Ising model on the lattice of A15 chains, with J₁, J₂, W and h

The infinite lattice of A15 chains has sites (0,2,−1), (2,−1,0), (2,1,0), (0,2,1), (−1,0,2), (1,0,2), repeated with periods (4,0,0), (0,4,0) and (0,0,4), with metric R² = x² + y² + z². Each site has a spin σ = ±1, and H = Σ J σᵢσⱼ + Σ W σᵢσⱼσₖ − Σ h σᵢ, counting each pair once, with couplings labelled by symmetry class. W acts on every image of the triangle (2,−1,0), (2,1,0), (1,0,2) (4 per site).

class | R² | example | pairs per site
1 | 4 | (2,−1,0) to (2,1,0) | 1
2 | 6 | (2,1,0) to (0,2,1) | 4

Bound the ground-state energy per site, E₀, for (J₁, J₂, W, h) = (3, −1, 1, 7), (4, 3, 1, 6) and (4, 3, −2, 2).

With spatial averages M = ⟨σ⟩, C = ⟨σᵢσⱼ⟩ and T = ⟨σᵢσⱼσₖ⟩, the energy per site is E = J₁C₁ + 4J₂C₂ + 4WT − hM. An inequality that holds in every state of a small cluster can be averaged over all the cluster's symmetry images. That makes it a linear constraint on these moments in any configuration, periodic or not. Below, a, b, c, … are the values on a cluster's sites, in order, and brackets give the classes of their pairs. Each step adds a constraint that the last optimum violates, and minimizes E again. The steps were picked from a wider search, with the final certificate known.

For (3, −1, 1, 7), E = −7M + 3C₁ − 4C₂ + 4T. Term by term, E ≥ −18 at the moments (M, C₁, C₂, T) = (1, −1, 1, −1).
On the pair a (2,−1,0), b (2,1,0) [in class 1], L₁ = ⟨(1−a)(1−b)⟩ = 1 − 2M + C₁ ≥ 0. It was −2 at the last optimum; now linear programming gives E ≥ −12 at (1, 1, 1, −1).
On the triangle a (2,−1,0), b (2,1,0), c (1,0,2) [ab in class 1; ac, bc in 2; abc in T], L₂ = ⟨(1−a)(1−b)(1+c)⟩ = 1 − M + C₁ − 2C₂ + T ≥ 0. It was −2; now E ≥ −8 at (1, 1, 0, −1).
On (2,1,0), (0,2,1) [in class 2], L₃ = ⟨(1−a)(1−b)⟩ = 1 − 2M + C₂ ≥ 0. It was −1; now E ≥ −6 at (3/5, 1, 1/5, −1).
On (2,−1,0), (2,1,0), (1,0,2) [ab in class 1; abc in T], ⟨(1−a)(1+b)(1−c) + (1+a)(1−b)(1−c)⟩ = 2 − 2M − 2C₁ + 2T, so L₄ = 1 − M − C₁ + T ≥ 0. It was −8/5, but (1/3, −1/3, −1/3, −1) still reaches −6.
On the tetrahedron a (2,−1,0), b (2,1,0), c (1,0,2), d (3,0,2) [ab, cd in 1; ac, ad, bc, bd in 2], ⟨(a+b+c+d−1)²⟩ = 5 − 8M + 4C₁ + 8C₂ ≥ 1, as the sum is odd, so L₅ = 1 − 2M + C₁ + 2C₂ ≥ 0. It was −2/3; now E ≥ −11/2 at (1/2, 0, 0, −1/2).
The certificate is E + 11/2 = (3/4)L₁ + (11/4)L₂ + (5/4)L₄ + (3/4)L₅, in which no term is negative. From above, a search of periodic cells suggests σ = −1 only at (1,0,−2), (−2,−1,0), (2,5,0), (0,2,1), (3,0,2), (0,−2,3), with periods (4,4,4), (4,−4,4), (−4,4,4) (24-site cell). Per cell 12 of 24 and 48 of 96 pairs are antiparallel, which matches the optimum, so E₀ = −11/2.
Relative to the ordering energy (a uniformly random configuration’s energy minus this one’s), 11/2, the gap went 227%, 118%, 45%, 9.1%, 9.1%, 0, and dropping one constraint reopens it to 106% (L₂), 9.1% (L₄) or 9.1% (L₅). Dropping just L₁ costs nothing. For general couplings the multipliers are (3h − 2J₁ − 8J₂ − 20W)/4 on L₁, (2J₁ + 12W − h)/4 on L₂, (4W + h − 2J₁)/4 on L₄ and (2J₁ + 8J₂ + 12W − h)/4 on L₅. Varying h alone, the proof holds for 6 ≤ h ≤ 10. Above 10 the structure is beaten by σ = +1 everywhere, with moments (1, 1, 1, 1).

For (4, 3, 1, 6), E = −6M + 4C₁ + 12C₂ + 4T. With L₁ to L₅, E ≥ −14 at (−1, −1, −1, −1).
On (2,−1,0), (2,1,0), (1,0,2) [ab in 1; ac, bc in 2], (a+b+c)² ≥ 1 gives L₆ = 1 + C₁ + 2C₂ ≥ 0. It was −2; now E ≥ −10 at (0, 0, −1/2, −1).
On (2,1,0), (0,2,1), (1,0,2) [all pairs in class 2], (a+b+c)² ≥ 1 gives L₇ = 1 + 3C₂ ≥ 0. It was −1/2; now E ≥ −28/3 at (0, −1/3, −1/3, −1).
On the sites of L₂, L₈ = ⟨(1+a)(1+b)(1+c)⟩ = 1 + 3M + C₁ + 2C₂ + T ≥ 0. It was −1; now E ≥ −42/5 at (1/5, −1/5, −1/5, −1).
On the tetrahedron a (2,−1,0), b (2,1,0), c (1,0,2), d (3,0,2), add these lines, whose means follow the arrows:
  a + b + c + d → 4M
  2(ab + cd) → 4C₁
  2(ac + ad + bc + bd) → 8C₂
  3(abc + abd + acd + bcd) → 12T
Over 2⁴ states the least sum is −4, so L₉ = 1 + M + C₁ + 2C₂ + 3T ≥ 0. It was −12/5; now E ≥ −6 at (1/3, 1/3, −1/3, −1/3).
The certificate is E + 6 = (1/2)L₄ + (10/3)L₅ + L₇ + (7/6)L₉. Take σ = −1 only where 2x + y + z ≡ 1, 3 mod 8 (12-site cell). Per cell 4 of 12 and 32 of 48 pairs are antiparallel, which matches the optimum, so E₀ = −6.
Relative to the ordering energy, 6, the gap went 133%, 67%, 56%, 40%, 0, and dropping one constraint reopens it to 30% (L₅), 33% (L₇) or 40% (L₉). Dropping just L₄ costs nothing. The simpler choice of σ = −1 only where x − y − z ≡ 1 mod 4 (6-site cell) has moments (0, −1, 0, 0), so the certificate's nonzero terms are L₄ = 2 and L₇ = 1, and it lies (1/2)·2 + 1 = 2 above the lower bound.

For (4, 3, −2, 2), E = −2M + 4C₁ + 12C₂ − 8T. With L₁ to L₉, E ≥ −40/3 at (0, −1/3, −1/3, 1).
On the sites of L₂, L₁₀ = ⟨(1−a)(1−b)(1−c)⟩ = 1 − 3M + C₁ + 2C₂ − T ≥ 0. It was −1; now E ≥ −38/3 at (−1/3, −1/3, −1/3, 1).
On the sites of L₅, ⟨(a+b+c+d+1)²⟩ = 5 + 8M + 4C₁ + 8C₂ ≥ 1, so L₁₁ = 1 + 2M + C₁ + 2C₂ ≥ 0. It was −2/3; now E ≥ −34/3 at (−1/5, 1/15, −1/3, 1).
On the sites of L₄, ⟨(1−a)(1+b)(1+c) + (1+a)(1−b)(1+c)⟩ = 2 + 2M − 2C₁ − 2T, so L₁₂ = 1 + M − C₁ − T ≥ 0. It was −4/15; now E ≥ −54/5 at (−1/5, −1/5, −1/5, 1).
On the sites of L₉, add:
  −(a + b + c + d) → −4M
  2(ab + cd) → 4C₁
  2(ac + ad + bc + bd) → 8C₂
  −3(abc + abd + acd + bcd) → −12T
Over 2⁴ states the least sum is −4, so L₁₃ = 1 − M + C₁ + 2C₂ − 3T ≥ 0. It was −12/5; now E ≥ −16/3 at (0, −1/3, −1/3, 0).
The certificate is E + 16/3 = (4/3)L₇ + (1/2)L₁₀ + L₁₁ + (5/2)L₁₃. Take σ = −1 only where 2x + y + z ≡ 0, 5, 7 mod 8 (12-site cell). Per cell 8 of 12 and 32 of 48 pairs are antiparallel, which matches the optimum, so E₀ = −16/3.
Relative to the ordering energy, 16/3, the gap went 150%, 138%, 113%, 103%, 0, and dropping one constraint reopens it to 50% (L₇) or 103% (L₁₃). Dropping just L₁₀ or L₁₁ costs nothing. As T = (1/4)L₁₀ + (1/6)L₁₁ − (5/12)L₁₃, any configuration within ε of E₀ has −(1/6)ε ≤ T ≤ (1/2)ε.

The searches whose results were kept took 1 s.